Moment hierarchy for the spin-3/2 Heisenberg model on the frustrated bilayer kagome lattice, J = (1, 0.2, 0.3)

Spins 3/2 sit on the infinite frustrated bilayer kagome lattice. Its 2D cell has six sites (A1 to A6), and A3(−1,1) is A3 shifted by (−1,1) cells. Each cell's 27 bonds form three symmetry classes:
class 1, J₁ = 1: A1–A3, A1–A3(−1,1), A1–A5, A1–A5(0,1), A2–A4, A2–A4(1,−1), A2–A6, A2–A6(1,0), A3–A5, A3–A5(1,0), A4–A6, A4–A6(0,1) (in a layer, making separate nets)
class 2, J₂ = 0.2: A1–A4, A2–A3, A5–A6 (rungs, making dimers)
class 3, J₃ = 0.3: A1–A2, A1–A2(−1,1), A1–A6, A1–A6(0,1), A2–A5, A2–A5(1,0), A3–A4, A3–A4(1,−1), A3–A6, A3–A6(1,0), A4–A5, A4–A5(0,1) (diagonals between the layers, making a connected net)
H = Σ J Sᵢ·Sⱼ counts each bond once, with ħ = 1. Bound the ground-state energy per site, e.

Bounds and proved ranges are rounded outwards (lower ends down, upper ends up), and a tiny safety margin can shift even round values. Gaps and percentages come from the printed numbers.

Let c₁, c₂, c₃ be the means of ⟨S·S⟩ over each class. Then e = 2c₁ + 0.1 c₂ + 0.6 c₃. Adding angular momenta shows −c₂ ≥ −9/4 on a bond, 3c₁ ≥ −21/4 on a triangle (A1, A3, A5) and 6c₁ + 3c₂ + 6c₃ ≥ −45/4 on a 6-site simplex (A1, A2, A3, A4, A5, A6). Multiplying by 0.2, 7/15 and 0.1 and summing gives e ≥ −4.0250.

Any state bounds e from above. These repeat a unit along the given cell vectors, perhaps with commuting or disjoint gates on top, so that interval arithmetic can evaluate them on the infinite lattice.
optimized unit | repeated by | e ≤
six unentangled spins | (1,0) (0,1) | −2.7 + 10⁻⁶
six spins with 27 commuting gates exp(−iθSᶻSᶻ), one a bond, in local axes | (1,0) (0,1) | −3.0423
three 8-site clusters | (2,−4) (1,0) | −2.9313
three 8-site clusters joined by eight 2-site gates | (2,−4) (1,0) | −3.0127

The matrix ⟨P†Q⟩ over any list of operators is positive semidefinite in every state. A ground state averaged over symmetries keeps its energy, so entries can be equated under translations and 24 point operations, and many vanish or coincide by spin symmetries and time reversal. Optimizing over the remaining entries, or moments, is a semidefinite program, whose dual certificate is verified in interval arithmetic. The list is centred on A1, with 1 included, and reach is the sum of an operator's sites' distances from the centre, in bonds. For example, with A1, A3, A4 as sites 0 to 2, the matrix's real part, summed over components, includes
P \ Q | S₀ | S₁ | S₂ | iS₀×S₁ | iS₀×S₂
S₀ | 15/4 | c₁ | c₂ | −c₁ | −c₂
S₁ | c₁ | 15/4 | c₃ | c₁ | 0
S₂ | c₂ | c₃ | 15/4 | 0 | c₂
iS₀×S₁ | −c₁ | c₁ | 0 | 225/16 − c₁ − ⟨(S₀·S₁)²⟩ | (15/4)c₃ − Re⟨(S₀·S₁)(S₀·S₂)⟩
iS₀×S₂ | −c₂ | 0 | c₂ | (15/4)c₃ − Re⟨(S₀·S₁)(S₀·S₂)⟩ | 225/16 − c₂ − ⟨(S₀·S₂)²⟩

rung | operators added (how many) | moments | e ≥ | relative gap to −3.0423 | uncertified c₁, c₂, c₃ | seconds
1 | Sᵢ to reach 1 (10) | 7 | −4.5001 | 48% | −1.88, 3.75, −1.88 | <0.1
2 | Sᵢ to reach 2 (26) | 21 | −4.5001 | 48% | −1.88, 3.75, −1.88 | <0.1
3 | Sᵢ·Sⱼ on bonds to reach 4 (85) | 215 | −4.5001 | 48% | −1.88, 3.75, −1.88 | 0.1
4 | Sᵢ×Sⱼ on bonds to reach 3 (61) | 427 | −3.4711 | 14% | −1.52, 1.92, −1.03 | 0.3
5 | rank-2 SᵢSⱼ on bonds to reach 3 (61) | 427 | −3.4694 | 14% | −1.52, 1.92, −1.03 | 0.4
6 | products of spins two steps apart to reach 2 (96) | 961 | −3.4503 | 13% | −1.51, 1.92, −1.03 | 2
7 | three-spin products to reach 2 (144) | 1341 | −3.3639 | 11% | −1.47, 1.92, −1.04 | 4
8 | Sᵢ to reach 3 (54); Sᵢ·Sⱼ on bonds to reach 6 (203); Sᵢ×Sⱼ on bonds to reach 4 (85); rank-2 SᵢSⱼ on bonds to reach 4 (85); products of spins two steps apart to reach 5 (744) | 6211 | −3.3439 | 9.9% | −1.46, 1.93, −1.03 | 180
Rank 2 is the symmetric traceless part of the tensor product, and pairs two steps apart get all three products. Three-spin products live on connected triples, as Sᵢ(Sⱼ·Sₖ) and Sᵢ·(Sⱼ×Sₖ). The levels of a bond require −c₂ ≥ −2.25, but rungs 1, 2 and 3 have −3.75, −3.75 and −3.75. Rung 4 has −1.92.

Starting from rung 7's −3.3639, each group of operators is either dropped or extended by one shell, and the extensions' gains were used to choose rung 8:
operators | e ≥ if dropped | next reach (how many) | moments | e ≥ if extended
Sᵢ | −3.4097 | 3 (54) | 1671 | −3.3638
Sᵢ·Sⱼ on bonds | −3.3810 | 5 (149) | 1667 | −3.3623
Sᵢ×Sⱼ on bonds | −3.4655 | 4 (85) | 1605 | −3.3637
rank-2 SᵢSⱼ on bonds | −3.3639 | 4 (85) | 1605 | −3.3639
products of spins two steps apart | −3.3879 | 3 (240) | 1977 | −3.3584
three-spin products | −3.4503 | not run | – | –
Dropping Sᵢ×Sⱼ on bonds costs most, 0.1016 or 32% of that rung's gap. Of the extensions that were run, that of products of spins two steps apart gains most, 0.0055 or 1.7% of that rung's gap.

Rung 8 raises the −4.0250 worked out above to −3.3439, with a separate certificate that isn't printed. So −3.3439 ≤ e ≤ −3.0423, which is 0.3423 to 0.6439 below the unentangled state's −2.7. Minimizing and maximizing a mean under rung 7 and e ≤ −3.0423 bounds it too.
symmetry-averaged mean | rung 8, uncertified | best trial state | proved range
c₁ | −1.458 | −1.307 | −1.533 to −1.203
c₂ | 1.929 | 2.096 | ≥ −0.199
c₃ | −1.035 | −1.062 | −1.420 to 0.061
S·S on A1–A3(−1,0) (2 steps) | 0.566 | not run | −1.339 to 2.248
S·S on A1–A1(0,1) (2 steps) | 0.575 | not run | −1.355 to 2.248
S·S on A1–A1(1,0) (3 steps) | −0.310 | not run | ≥ −3.063
S·S on A1–A4(1,0) (3 steps) | −0.279 | not run | not run
S·S on A1–A1(1,1) (4 steps) | 0.035 | not run | not run

At other values of the spin S, rung 7 and a state with commuting gates, its repeating unit and angles chosen afresh for each row, give these bounds, beside the rung's uncertified means, all divided by S²:
S | e/S² ≥ | e/S² ≤ | relative gap | c₁ | c₂ | c₃ | S·S on A1–A3(−1,0)
1/2 | −2.0323 | −1.6586 | 23% | −0.91 | 0.70 | −0.46 | 0.18
1 | −1.6527 | −1.4286 | 16% | −0.74 | 0.77 | −0.42 | 0.26
2 | −1.4185 | −1.3139 | 8.0% | −0.61 | 0.90 | −0.48 | 0.26
5/2 | −1.3733 | −1.2910 | 6.4% | −0.59 | 0.92 | −0.48 | 0.26
3 | −1.3436 | −1.2758 | 5.3% | −0.57 | 0.94 | −0.49 | 0.26